Partition function of an Ising antiferromagnet on a 3×3 grid with both diagonals

Spins σ = ±1 on sites a to i have H = −ΣJσσ′ over 20 bonds.
J = −1: ab, ad, ae, bc, bd, be, bf, ce, cf, de, dg, dh, ef, eg, eh, ei, fh, fi, gh, hi
Bound ln Z at kT = 2.

Bounds are rounded outwards (lower ones down, upper ones up), and the gaps between them come from the printed numbers.

As a trial state, keep only the tree ae, bd, ce, cf, dh, eg, ei, fh. Correlations multiply along it, with t = tanh(1/2) = 0.4621, so the other bonds' J⟨σσ⟩ are: ab via ecfhd, −t⁶; ad via ecfh, t⁵; bc via dhf, −t⁴; be via dhfc, t⁵; bf via dh, t³; de via hfc, −t⁴; dg via hfce, t⁵; ef via c, −t²; eh via cf, t³; fi via ce, t³; gh via ecf, −t⁴; hi via fce, −t⁴. Gibbs–Bogoliubov adds (−t² + 3t³ − 4t⁴ + 3t⁵ − t⁶)/T to 9 ln 2 + 8 ln cosh(1/2), so ln Z ≥ 7.176. Retuning the tree's correlations gives 7.198, with cf moving most, to −0.32.

If a random tree contains each bond with probability ρ, then H is the mean of tree models with couplings J/ρ, and convexity bounds ln Z from above. With the three trees
ab, bc, be, de, eg, fh, fi, gh
ae, bf, ce, dg, dh, ef, ei, hi
ad, bd, bf, cf, de, eh, fi, gh
equally likely, ln Z ≤ 9 ln 2 + (16/3) ln cosh(3/2) + (8/3) ln cosh(3/4) ≤ 11.490. Over all 17,745 spanning trees, ρ is the effective resistance: 137/455 on be, de, ef, eh; 34/91 on bd, bf, dh, fh; 83/195 on ae, ce, eg, ei; about 0.45 on ab, ad, bc, cf, dg, fi, gh, hi. The unrounded values give 11.361.

Any n sites can hold Σρ ≤ n − 1, and within that limit the best ρ evens out |J|/ρ. The densest part is the whole graph, with Σ|J| = 20 for eight tree bonds. So ln Z ≤ 9 ln 2 + 8 ln cosh(5/4) ≤ 11.325, whatever the signs.

Splitting Z by the relative signs of some spins merges them into one, which feels the sum of their fields. Each line bounds one branch's ln Z with its own best ρ, after any constant ΣJσσ′/T among the merged spins.
b = e: field −2a − 2c − 2d − 2f − g − h − i; −1/2 + 8 ln 2 + 7 ln cosh(19/14) ≤ 10.1422
b = −e: field g + h + i; 1/2 + 8 ln 2 + 5 ln cosh(9/10) + 2 ln cosh(1/2) ≤ 8.0846
b = e = d: field −3a − 2c − 2f − 2g − 2h − i; −3/2 + 7 ln 2 + ln cosh(3/2) + 5 ln cosh(7/5) ≤ 8.0369
b = e = −d: field −a − 2c − 2f − i; 1/2 + 7 ln 2 + 2 ln cosh(5/4) + 2 ln cosh(1) + 2 ln cosh(1/2) ≤ 7.7314
b = −e = d: field −a + i; 1/2 + 7 ln 2 + 2 ln cosh(3/4) + 4 ln cosh(1/2) ≤ 6.3491
b = −e = −d: field a + 2g + 2h + i; 1/2 + 7 ln 2 + 2 ln cosh(5/4) + 2 ln cosh(1) + 2 ln cosh(1/2) ≤ 7.7314
b = e = d = f: field −3a − 3c − 2g − 3h − 2i; −5/2 + 6 ln 2 + 5 ln cosh(3/2) ≤ 5.937
b = e = d = −f: field −3a − c − 2g − h; −1/2 + 6 ln 2 + ln cosh(3/2) + 2 ln cosh(1) + 2 ln cosh(1/2) ≤ 5.623
b = e = −d = f: field −a − 3c − h − 2i; −1/2 + 6 ln 2 + ln cosh(3/2) + 2 ln cosh(1) + 2 ln cosh(1/2) ≤ 5.623
b = e = −d = −f: field −a − c + h; 3/2 + 6 ln 2 + 5 ln cosh(1/2) ≤ 6.260
b = −e = d = f: field −a − c − h; 1/2 + 6 ln 2 + 5 ln cosh(1/2) ≤ 5.260
b = −e = d = −f: field −a + c + h + 2i; 1/2 + 6 ln 2 + 2 ln cosh(1) + 3 ln cosh(1/2) ≤ 5.887
b = −e = −d = f: field a − c + 2g + h; 1/2 + 6 ln 2 + 2 ln cosh(1) + 3 ln cosh(1/2) ≤ 5.887
b = −e = −d = −f: field a + c + 2g + 3h + 2i; 1/2 + 6 ln 2 + 3 ln cosh(3/2) + 2 ln cosh(1/2) ≤ 7.466
The table sums Z over these branches and those of further splits, giving each its own retuned tree for the lower bound. The spins are picked greedily for the upper bound, in an untimed search. Gaps are relative to ln Z − 9 ln 2, which by enumeration is 1.440.
spins merged | ln Z ≥ | ln Z ≤ | gap | time
be | 7.423 | 10.263 | 197% | 0.07 s
bed | 7.535 | 9.015 | 103% | 0.1 s
bedf | 7.638 | 8.323 | 48% | 0.2 s
bedfh | 7.677 | 7.678 | 0.069% | 0.04 s

Of 16 rings of 3 bonds, all are frustrated; of 29 rings of 4 bonds, none is frustrated. Enumeration gives the levels −8 (×4), −6 (×40), −4 (×100), −2 (×104), … and ln Z = 7.678. Bethe's choice ρ = 1 gives 8.641, which the bounds already show to be too high. At other temperatures, without branching, ln Z is bounded as follows.
T | tree ≥ | exact | reweighted ≤
8 | 6.29 | 6.37 | 6.63
4 | 6.48 | 6.69 | 7.71
1 | 9.95 | 10.45 | 20.75
1/2 | 17.45 | 17.56 | 40.70